Seven quantum particles joined as a network of 11 bonds: bounds from springs

Seven distinguishable particles of mass 1 move in the two-dimensional continuum at zero total momentum. They are bonded along 12, 15, 23, 25, 26, 34, 35, 36, 47, 56, 67, and H = Σpᵢ²/2mᵢ + Σ_bonds v(r), with ħ = 1. Bound the ground-state energy E for v = ln r and v = r⁶.

Bounds are rounded outwards (lower ones down, upper ones up), and the constants in their formulas in the safe direction. Percentages come from the printed numbers.

If the kinetic energy is at least Σap², with each p conjugate to its bond, then E is at least the sum of the lowest levels e(a) of ap² + v. The naive split divides each particle's 1/2m equally among its bonds. Any springs kr²/2 on the bonds give a split that wastes nothing: if their ground state has ⟨r²⟩ = D on a bond, then a = kD²/2 and p = Σₗ⟨rₗ·r⟩pₗ/⟨r²⟩ (optimized Hall–Post). In the tables D, a and e are rounded down in turn, and sums count each bond of a row. For k = 1 the normal modes' z = ω² solve (z − 1)(z − 5)(z² − 8z + 14)² = 0, and are 1, 2.59, 2.59, 5, 5.41, 5.41, so Σω = ΣD ≈ 11.11.
bonds | naive a | D | a
12, 15 | 1/4 + 1/8 = 3/8 | 1.06561 | 0.56776
23, 26, 35, 56 | 1/8 + 1/8 = 1/4 | 0.92977 | 0.43223
25 | 1/8 + 1/8 = 1/4 | 0.89442 | 0.39999
34, 67 | 1/8 + 1/4 = 3/8 | 1.12890 | 0.63720
36 | 1/8 + 1/8 = 1/4 | 0.91580 | 0.41934
47 | 1/4 + 1/4 = 1/2 | 1.18748 | 0.70505

For v = ln r, scaling gives e(a) ≥ 0.526508 + (ln a)/2. The best springs obey k ∝ 1/D, solved by iteration (0.06 s) and rounded.
bond | naive e | e at k = 1 | tuned k | D | a | e
12 (×2) | 0.0360 | 0.2434 | 0.78 | 1.18142 | 0.54434 | 0.2224
23 (×4) | −0.1667 | 0.1071 | 0.96 | 0.95981 | 0.44219 | 0.1185
25 | −0.1667 | 0.0683 | 1 | 0.92253 | 0.42553 | 0.0992
34 (×2) | 0.0360 | 0.3011 | 0.69 | 1.33861 | 0.61819 | 0.2860
36 | −0.1667 | 0.0919 | 0.97 | 0.95421 | 0.44160 | 0.1178
47 | 0.1799 | 0.3517 | 0.63 | 1.46599 | 0.67697 | 0.3314
Summing over bonds gives E ≥ −0.6763 (naive), 2.0293 (k = 1) and 2.0392 (tuned k). Parabolas α + 1.18 kr²/2 that touch v lie above it, so envelope theory gives Σα + Σω ≤ −5.4629 + 10.1478 × √1.18, and E ≤ 5.5605. A Gaussian with variances sD has ⟨H⟩ ≤ 2.5370/s + 5.5 ln s + 1.1415, so E ≤ 2.3858 at s = 0.461. Write it as exp(−ρ²/4s). Any function of this hyperradius ρ sees at most −0.84567∇² + 11 ln ρ − 12.054 in 12 dimensions, the operator that reproduces those terms, so E ≤ 2.3116.
Thus 2.0392 ≤ E ≤ 2.3116. Relative to ⟨T⟩ = 5.5, the three splits fall short by 54%, 5.1% and 5.0%, and the envelope misses by 59%. Tuning the springs closes 4% of the gap left at k = 1.

For v = r⁶, scaling gives e(a) ≥ 2.60938 a^(3/4). The best springs obey k ∝ D², solved by iteration (0.06 s) and rounded.
bond | naive e | e at k = 1 | tuned k | D | a | e
12 (×2) | 1.250 | 1.7067 | 0.9 | 1.14318 | 0.58808 | 1.7523
23 (×4) | 0.922 | 1.3909 | 0.77 | 1.05296 | 0.42685 | 1.3779
25 | 0.922 | 1.3124 | 0.72 | 1.01534 | 0.37112 | 1.2407
34 (×2) | 1.250 | 1.8609 | 0.95 | 1.17176 | 0.65218 | 1.8937
36 | 0.922 | 1.3597 | 0.74 | 1.03292 | 0.39476 | 1.2995
47 | 1.551 | 2.0077 | 1 | 1.20183 | 0.72219 | 2.0442
Summing over bonds gives E ≥ 12.083 (naive), 17.3786 (k = 1) and 17.3880 (tuned k). Parabolas α + 2.94 kr²/2 that touch v lie below it, so envelope theory gives Σα + Σω ≥ −5.838 + 10.224 × √2.94, and E ≥ 11.692. A Gaussian with variances sD has ⟨H⟩ ≤ 2.5562/s + 708.50 s³, so E ≤ 18.303 at s = 0.186. Functions of its hyperradius see at most −0.85207∇² + 0.26358 ρ⁶ in 12 dimensions, so E ≤ 17.994.
Thus 17.3880 ≤ E ≤ 17.994. Relative to the best upper bound, the three splits fall short by 33%, 3.4% and 3.4%, and the envelope misses by 35%. Tuning the springs closes 2% of the gap left at k = 1.